Rydberg blockade on a 26-site patch of the honeycomb lattice, at detuning Δ = 0

26 atoms sit on a triangular grid of spacing 1 (dots are empty):
 .   .   .   .   1   .   .   .
   .   2   3   .   4   5   .
 6   7   .   8   9   .  10  11
   .  12  13   .  14  15   .
16  17   .  18  19   .  20  21
   .  22  23   .  24  25   .
 .   .   .   .  26   .   .   .
A radius of 1.9 blockades 82 pairs. No such pair may be doubly excited. In units of half the Rabi frequency, H = −Σ σˣᵢ − Δk on the allowed configurations, where k counts excited atoms and Δ = 0. Bound the lowest energy E₀.

Bounds, including those on Hψ/ψ, ⟨k⟩ and the cliques' levels, are rounded outwards (lower ones down, upper ones up). Widths come from the printed bounds.

Keeping the blockade only inside the cliques {1,4,5,9}, {2,6,7}, {3,8}, {10,14,15,20}, {11,21}, {12,16,17,22}, {13,18,19,23}, {24,25,26} enlarges the space, which can only lower the energy. Each clique is then a superatom whose drive grows as √size, with lowest level −√4 = −2, −√3 > −1.733 and −√2 > −1.415, so E₀ ≥ −4×2 − 2×1.733 − 2×1.415 = −14.296.

Off-diagonal elements are ≤ 0, so E₀ ≥ min Hψ/ψ for any ψ > 0 (Barta). The N(k) configurations with k excitations leave at most F(k) atoms free to be excited. Take ψ = 0.55ᵏ. Then Hψ/ψ (last column) is lowest for an excited set that leaves the most free:
k | N | such a set | its free atoms | F | −k/0.55 − 0.55F ≥
0 | 1 | {} | {1…26} | 26 | −14.3
1 | 26 | {1} | {2,6,7,8,10…26} | 21 | −13.37
2 | 243 | {1,11} | {2,6,7,8,12,13,14,16…20,22…26} | 17 | −12.99
3 | 1034 | {1,10,21} | {2,6,7,8,12,13,16,17,18,19,22,23,24,26} | 14 | −13.16
4 | 2107 | {1,7,8,16} | {10,11,15,19,20,21,23,24,25,26} | 10 | −12.78
5 | 1989 | {1,7,8,16,23} | {10,11,15,20,21,24,25} | 7 | −12.95
6 | 782 | {1,7,8,10,16,21} | {19,23,24,26} | 4 | −13.11
7 | 102 | {1,7,8,10,16,21,23} | {24} | 1 | −13.28
8 | 2 | {1,7,8,10,16,21,23,24} | {} | 0 | −14.55
So this ψ gives E₀ ≥ −14.55. From above, ψ = 0.45ᵏ weights the rows by N×0.2025ᵏ, mostly k = 0 (3.4%), k = 1 (18.1%), k = 2 (34.3%), k = 3 (29.5%), k = 4 (12.2%) and k = 5 (2.3%). The unrounded weights give ⟨k⟩ ≥ 2.366, so E₀ ≤ −(2/0.45)⟨k⟩ ≤ −10.51.

Now let ψ be any function of k. Barta gives E₀ ≥ −13.01 if every ratio r(k) = ψ(k+1)/ψ(k) has F(k)r(k) ≤ 13.01 − k/r(k−1). Rounding each down:
  r(0) = 13.01/26 → 0.5003
  r(1) = (13.01 − 1/0.5003)/21 → 0.5243
  r(2) = (13.01 − 2/0.5243)/17 → 0.5409
  r(3) = (13.01 − 3/0.5409)/14 → 0.5331
  r(4) = (13.01 − 4/0.5331)/10 → 0.5506
  r(5) = (13.01 − 5/0.5506)/7 → 0.5612
  r(6) = (13.01 − 6/0.5612)/4 → 0.5796
  r(7) = (13.01 − 7/0.5796)/1 → 0.9327
and finally 13.01 − 8/0.9327 ≈ 4.4 ≥ 0. This is a tridiagonal eigenproblem with squared off-diagonals (k+1)F(k) = 26, 42, 51, 56, 50, 42, 28, 8. Rayleigh's upper bound replaces F(k) by its mean (k+1)N(k+1)/N(k), giving 26, 2²×243/26 ≈ 37.4, 3²×1034/243 ≈ 38.3, 4²×2107/1034 ≈ 32.6, 5²×1989/2107 ≈ 23.6, 6²×782/1989 ≈ 14.2, 7²×102/782 ≈ 6.39, 8²×2/102 ≈ 1.25.

Or each excited atom brings its own factor:
atoms | neighbours | factor | true occupation ≈
1, 26 | 1: {3,4,5,9} | 0.64 | 0.20
6, 16 | 6: {2,7,12,16} | 0.56 | 0.16
11, 21 | 11: {5,10,15,21} | 0.65 | 0.17
2, 22 | 2: {3,6,7,8,12} | 0.53 | 0.13
3, 23 | 3: {1,2,7,8,9,13} | 0.63 | 0.09
4, 24 | 4: {1,5,8,9,10,14} | 0.57 | 0.09
5, 25 | 5: {1,4,9,10,11,15} | 0.41 | 0.07
7, 17 | 7: {2,3,6,12,13,17} | 0.56 | 0.10
10, 20 | 10: {4,5,11,14,15,20} | 0.57 | 0.11
8, 18 | 8: {2,3,4,9,12,13,14,18} | 0.56 | 0.09
9, 19 | 9: {1,3,4,5,8,13,14,15,19} | 0.31 | 0.05
12 | 12: {2,6,7,8,13,16,17,18,22} | 0.28 | 0.02
13 | 13: {3,7,8,9,12,17,18,19,23} | 0.44 | 0.07
14 | 14: {4,8,9,10,15,18,19,20,24} | 0.51 | 0.06
15 | 15: {5,9,10,11,14,19,20,21,25} | 0.3 | 0.03
Of the 6286 configurations, none is worse than the first of these three:
  {1,7,8,15,16,23,24} excited, none free: −1/0.64 − 3/0.56 − 1/0.3 − 1/0.63 − 1/0.57 ≥ −13.595
  {3,4,12,15,23,24} excited, none free: −2/0.63 − 2/0.57 − 1/0.28 − 1/0.3 ≥ −13.589
  {3,5,12,14,23,25} excited, none free: −2/0.63 − 2/0.41 − 1/0.28 − 1/0.51 ≥ −13.585
So E₀ ≥ −13.595, against −14.55 with one factor.

Barta's and Rayleigh's bounds, each optimized separately, with parameters counted after symmetry and widths relative to the 10.7746 that driving provably gains:
  ψ(k), from the two tridiagonal eigenvalues (8 parameters): [−13.0061, −10.5516], 23%
  a factor per excited atom (15 parameters, 0.1 s): [−13.5325, −10.7038], 26%
  × a function of k (22 parameters, 0.2 s): [−12.3281, −10.7210], 15%
  × a factor per free atom (37 parameters, 0.5 s): [−11.0711, −10.7707], 2.8%
  × pair factors at distance 2 in the blockade graph (96 parameters, 8 s): [−10.9172, −10.7722], 1.3%
  eigenvector (all 6286 configurations): [−10.7747, −10.7746]

Eigenvectors also give E₀ ≥ −10.1435 at Δ = −0.25 and −11.467 at 0.25. By concavity in Δ, the ground state's ⟨k⟩ lies between 4(10.7746 − 10.1435) = 2.5244 and 4(11.467 − 10.7746) = 2.7696.